Moment hierarchy for the spin-1/2 Heisenberg model on the square-octagon lattice, J = (1, 1)

Spins 1/2 sit on the infinite square-octagon lattice (4.8²). Its 2D cell has four sites (A1 to A4), and A4(0,−1) is A4 shifted by (0,−1) cells. Each cell's six bonds form two symmetry classes:
class 1, J₁ = 1: A1–A2, A1–A3, A2–A4, A3–A4 (making squares)
class 2, J₂ = 1: A1–A4(0,−1), A2–A3(1,0) (making dimers)
H = Σ J Sᵢ·Sⱼ counts each bond once, with ħ = 1. Bound the ground-state energy per site, e.

Bounds and proved ranges are rounded outwards (lower ends down, upper ends up), and a tiny safety margin can shift even round values. Gaps and percentages come from the printed numbers.

Let c₁, c₂ be the means of ⟨S·S⟩ over each class. Then e = c₁ + 0.5 c₂. Squares give a first bound. Their four-spin terms cancel by S×S = iS, and an unbonded pair is given its extreme S·S.
Let S be A1's spin, and L₁ the sum over A2, A3 and L₂ the spin of A4(0,−1). For U = −2.5 S − 0.5 L₁ − 0.5 L₂ + iS×(L₁ + L₂) and V = 1.3 + S·(L₁ + L₂),
  0 ≤ U†·U + V² = 6.3775 + 8.1 S·L₁ + 8.1 S·L₂ + L₁² + 2L₁·L₂ + L₂².
On average S·L₁ = 2c₁, S·L₂ = c₂, L₁² ≤ 2, L₁·L₂ ≤ 0.5 and L₂² = 0.75, so 16.2 c₁ + 8.1 c₂ ≥ −10.1275.
Multiplying by 5/81 gives e ≥ −0.6252.

Any state bounds e from above. These repeat a unit along the given cell vectors, perhaps with commuting or disjoint gates on top, so that interval arithmetic can evaluate them on the infinite lattice.
optimized unit | repeated by | e ≤
eight unentangled spins | (1,1) (1,−1) | −0.375 + 10⁻⁶
eight spins with 12 commuting gates exp(−iθSᶻSᶻ), one a bond, in local axes | (1,1) (1,−1) | −0.5191
one 16-site cluster | (2,0) (0,2) | −0.5285
one 16-site cluster joined by four 4-site gates | (2,0) (0,2) | −0.5466

The matrix ⟨P†Q⟩ over any list of operators is positive semidefinite in every state. A ground state averaged over symmetries keeps its energy, so entries can be equated under translations and 8 point operations, and many vanish or coincide by spin symmetries and time reversal. Optimizing over the remaining entries, or moments, is a semidefinite program, whose dual certificate is verified in interval arithmetic. The list is centred on A1, with 1 included, and reach is the sum of an operator's sites' distances from the centre, in bonds. For example, with A1, A2, A4(0,−1) as sites 0 to 2, the matrix's real part, summed over components, includes
P \ Q | S₀ | S₁ | S₂ | iS₀×S₁ | iS₀×S₂
S₀ | 3/4 | c₁ | c₂ | −c₁ | −c₂
S₁ | c₁ | 3/4 | ⟨S₁·S₂⟩ | c₁ | 0
S₂ | c₂ | ⟨S₁·S₂⟩ | 3/4 | 0 | c₂
iS₀×S₁ | −c₁ | c₁ | 0 | 3/8 − (1/2)c₁ | (1/2)⟨S₁·S₂⟩
iS₀×S₂ | −c₂ | 0 | c₂ | (1/2)⟨S₁·S₂⟩ | 3/8 − (1/2)c₂

rung | operators added (how many) | moments | e ≥ | relative gap to −0.5466 | uncertified c₁, c₂ | seconds
1 | Sᵢ to reach 1 (4) | 4 | −1.1251 | 106% | −0.75, −0.75 | <0.1
2 | Sᵢ to reach 8 (97) | 128 | −1.1251 | 106% | −0.75, −0.75 | <0.1
3 | Sᵢ·Sⱼ on bonds to reach 7 (33) | 183 | −0.7865 | 44% | −0.52, −0.52 | <0.1
4 | Sᵢ×Sⱼ on bonds to reach 11 (72) | 434 | −0.5890 | 7.8% | −0.40, −0.38 | 0.4
5 | rank-2 SᵢSⱼ on bonds to reach 7 (33) | 434 | −0.5890 | 7.8% | −0.40, −0.38 | 0.4
6 | products of spins two steps apart to reach 4 (60) | 915 | −0.5840 | 6.8% | −0.40, −0.37 | 1
7 | three-spin products to reach 4 (40) | 1399 | −0.5716 | 4.6% | −0.40, −0.34 | 2
8 | Sᵢ·Sⱼ on bonds to reach 15 (129); Sᵢ×Sⱼ on bonds to reach 15 (129); rank-2 SᵢSⱼ on bonds to reach 15 (129); products of spins two steps apart to reach 10 (300); three-spin products to reach 11 (220) | 5595 | −0.5694 | 4.2% | −0.40, −0.33 | 71
Rank 2 is the symmetric traceless part of the tensor product, and pairs two steps apart get all three products. Three-spin products live on connected triples, as Sᵢ(Sⱼ·Sₖ) and Sᵢ·(Sⱼ×Sₖ). The levels of a two-arm star require 2c₁ ≥ −1, but rungs 1, 2 and 3 have −1.50, −1.50 and −1.04. Rung 4 has −0.80.

Starting from rung 7's −0.5716, each group of operators is either dropped or extended by one shell, and the extensions' gains were used to choose rung 8:
operators | e ≥ if dropped | next reach (how many) | moments | e ≥ if extended
Sᵢ | −0.5762 | not run | – | –
Sᵢ·Sⱼ on bonds | −0.5717 | 9 (51) | 1463 | −0.5716
Sᵢ×Sⱼ on bonds | −0.5793 | 13 (99) | 1571 | −0.5713
rank-2 SᵢSⱼ on bonds | −0.5716 | 9 (51) | 1463 | −0.5716
products of spins two steps apart | −0.5734 | 6 (120) | 1683 | −0.5709
three-spin products | −0.5840 | 5 (52) | 1532 | −0.5713
Dropping three-spin products costs most, 0.0124 or 50% of that rung's gap. Of the extensions that were run, that of products of spins two steps apart gains most, 0.0007 or 2.8% of that rung's gap. Adding Sᵢ·Sⱼ on bonds gained 0.3386 at first, but only 0.0001 of that is lost by dropping them now.

Rung 8 raises the −0.6252 worked out above to −0.5694, with a separate certificate that isn't printed. So −0.5694 ≤ e ≤ −0.5466, which is 0.1716 to 0.1944 below the unentangled state's −0.375. Quantum Monte Carlo on 1024 sites at temperature 1/40 gives an uncertified −0.5534 ± 0.0001, 70% of the way from the lower bound to the upper. Minimizing and maximizing a mean under rung 7 and e ≤ −0.5466 bounds it too.
symmetry-averaged mean | rung 8, uncertified | best trial state | proved range
c₁ | −0.402 | −0.396 | −0.478 to −0.284
c₂ | −0.335 | −0.300 | −0.524 to −0.139
S·S on A1–A4 (2 steps) | 0.222 | not run | ≥ 0.131
S·S on A1–A2(−1,0) (2 steps) | 0.170 | not run | 0.075 to 0.224
S·S on A1–A1(1,0) (3 steps) | −0.150 | not run | −0.278 to 0.014
S·S on A1–A1(0,1) (3 steps) | −0.150 | not run | −0.280 to −0.002
S·S on A1–A4(1,−1) (4 steps) | 0.144 | not run | not run

At other values of J₂, rung 7 and a state with commuting gates, its repeating unit and angles chosen afresh for each row, give these bounds, beside the rung's uncertified means:
J₂ | e ≥ | e ≤ | relative gap | c₁ | c₂ | S·S on A1–A4
0.25 | −0.5026 | −0.4234 | 19% | −0.50 | −0.04 | 0.25
0.5 | −0.5121 | −0.4483 | 14% | −0.48 | −0.12 | 0.25
0.75 | −0.5350 | −0.4799 | 11% | −0.44 | −0.24 | 0.24
1.25 | −0.6200 | −0.5666 | 9.4% | −0.35 | −0.43 | 0.20
1.5 | −0.6781 | −0.6228 | 8.9% | −0.30 | −0.50 | 0.18
2 | −0.8188 | −0.7623 | 7.4% | −0.20 | −0.62 | 0.11